The 0–0 Franck–Condon factor for ²⁰⁹Bi³⁵Cl → ²⁰⁹Bi³⁵Cl⁺

In the photoionization of ²⁰⁹Bi³⁵Cl, each electronic state has a vibrational Hamiltonian H = −B d²/dρ² + V on ρ = r/rₑ > 0, where r is the bond length and z = 1 − 1/ρ. In cm⁻¹, for the reduced mass 29.956 u, without rotation or electron spin:

²⁰⁹Bi³⁵Cl (³Σ⁻): rₑ = 2.463 Å, B = 0.09276, V = 306500z² − 445000z³ − 219000z⁴ − 440000z⁵ + 22000000z⁶, fitted to CCSD(T)/def2-TZVPP energies from 2.25 to 2.77 Å.
²⁰⁹Bi³⁵Cl⁺ (²Π): rₑ = 2.355 Å, B = 0.1015, V = 406900z² − 556000z³ − 641000z⁴ − 821000z⁵ + 41000000z⁶, fitted to CCSD(T)/def2-TZVPP energies from 2.15 to 2.65 Å.

Outside those ranges each V is only made to keep a single well. These rounded numbers define the problem. Use energy bounds to enclose q, the squared overlap in r of the two exact ground states. All claims are about this model, not about experiment.

Bounds, including any figure marked "at least", are rounded outwards (lower ones down, upper ones up), with Eckart's ε − L and α rounded up, and β − L down. Percentages, ratios and ⟨V⟩ (as ε less the kinetic energy) come from the printed numbers, but ε − L for several functions does not.

If a trial state has energy ε, and L ≤ E₀ and ε < β ≤ E₁, then Eckart's inequality limits its angle α from the ground state: sin²α ≤ (ε − L)/(β − L), in radians. A better L is Temple's, ε − σ²/(β − ε), where σ² is the energy variance. Kratzer's potential D(z − η)² supplies a first L, and β, through its levels D(1 − η)²(1 − g/n²), with g = D/B and n = v + ½ + √(g + ¼).

For ²⁰⁹Bi³⁵Cl, V ≥ 239600z² (g = 2583000) gives L = 149.0, and V ≥ 239000z² gives β = 446. The state ρ^1816.1 exp(−1814ρ) has kinetic energy 0.09276·1814²/3631.2 = 84.0592 and ⟨V⟩ ≈ 84.2886, so ε ≤ 168.3478. Then sin²α ≤ 19.4/297.0, and α ≤ 0.259. Its energy variance is 24.93, so Temple's bound is L = 168.2579, which gives sin²α ≤ 0.0899/277.7 and α ≤ 0.0180. On a grid, uncertified, α = 0.0050.

For ²⁰⁹Bi³⁵Cl⁺, V ≥ 324000z² (g = 3192100) gives L = 181.2, and V ≥ 326000(z − 0.0006)² − 1 gives β = 543.3. The state ρ^1999.03 exp(−1997ρ) has kinetic energy 0.1015·1997²/3997.06 = 101.2702 and ⟨V⟩ ≈ 101.6170, so ε ≤ 202.8872. Then sin²α ≤ 21.7/362.1, and α ≤ 0.248. Its energy variance is 29.23, so Temple's bound is L = 202.8012, which gives sin²α ≤ 0.0860/340.4 and α ≤ 0.0159. On a grid, uncertified, α = 0.0045.

In r the trial states decay as exp(−736.50020r) and exp(−847.98301r), and peak at 2.4659 and 2.3574 Å. With I(n, k) = Γ(n)/kⁿ their overlap is

I(3816.13, 1584.48321)/√(I(3633.2, 1473.0004)·I(3999.06, 1695.96602)) ≈ 0.38145 ≈ cos 1.17943.

Angles between states obey the triangle inequality, so with Temple's bounds the exact states are 1.17943 ± 0.0339 apart, and 0.122 ≤ q ≤ 0.171. The table's later rows mix in neighbouring powers of ρ, equally on both sides, and θ is the angle between the two trial states.

functions | L from | ε − L of ²⁰⁹Bi³⁵Cl | α of ²⁰⁹Bi³⁵Cl | ε − L of ²⁰⁹Bi³⁵Cl⁺ | α of ²⁰⁹Bi³⁵Cl⁺ | θ | q | width/0.145723 | time
1 | Kratzer | 19.4 | 0.259 | 21.7 | 0.248 | 1.1794 | [0.00, 0.62] | 425% | –
1 | Temple | 0.0899 | 0.0180 | 0.0860 | 0.0159 | 1.17943 | [0.122, 0.171] | 34% | 7 ms
3 | Temple | 0.0898 | 0.0180 | 0.0857 | 0.0159 | 1.17942 | [0.122, 0.171] | 34% | 10 ms
5 | Temple | 3.48×10⁻⁵ | 0.000355 | 2.45×10⁻⁵ | 0.000269 | 1.1791442 | [0.14526, 0.14615] | 0.61% | 20 ms
7 | Temple | 4.27×10⁻⁷ | 3.93×10⁻⁵ | 5.70×10⁻⁷ | 4.10×10⁻⁵ | 1.17913345 | [0.14565, 0.14578] | 0.089% | 20 ms
9 | Temple | 1.10×10⁻⁸ | 6.30×10⁻⁶ | 4.81×10⁻⁹ | 3.76×10⁻⁶ | 1.17913292 | [0.145707, 0.145723] | 0.011% | 40 ms

Three functions gain almost nothing over one. From 1 to 9 functions the sum of Temple's two gaps shrinks 1.1×10⁷-fold, but that of the angles, which go as their square roots, only 3400-fold. In the last row ²⁰⁹Bi³⁵Cl contributes 63% of the total. Harmonic states exp(−a(r − rₑ)²/2), with a₁ = 299.644 and a₂ = 361.018 Å⁻² and centres 0.108 Å apart, would give q = [2√(a₁a₂)/(a₁ + a₂)]·exp(−0.108²a₁a₂/(a₁ + a₂)) ≈ 0.14746, too high by at least 0.0017. In the Franck–Condon approximation, at least 85.4% of the transitions leave ²⁰⁹Bi³⁵Cl⁺ vibrationally excited. The nine functions put the zero-point energies in [168.32307, 168.32308] and [202.86305, 202.86306], so it changes by an amount in [34.53997, 34.53999] cm⁻¹.

Gaps and ratios use the printed bounds unless stated. Intermediate decimals and uncertified values are each rounded from full precision.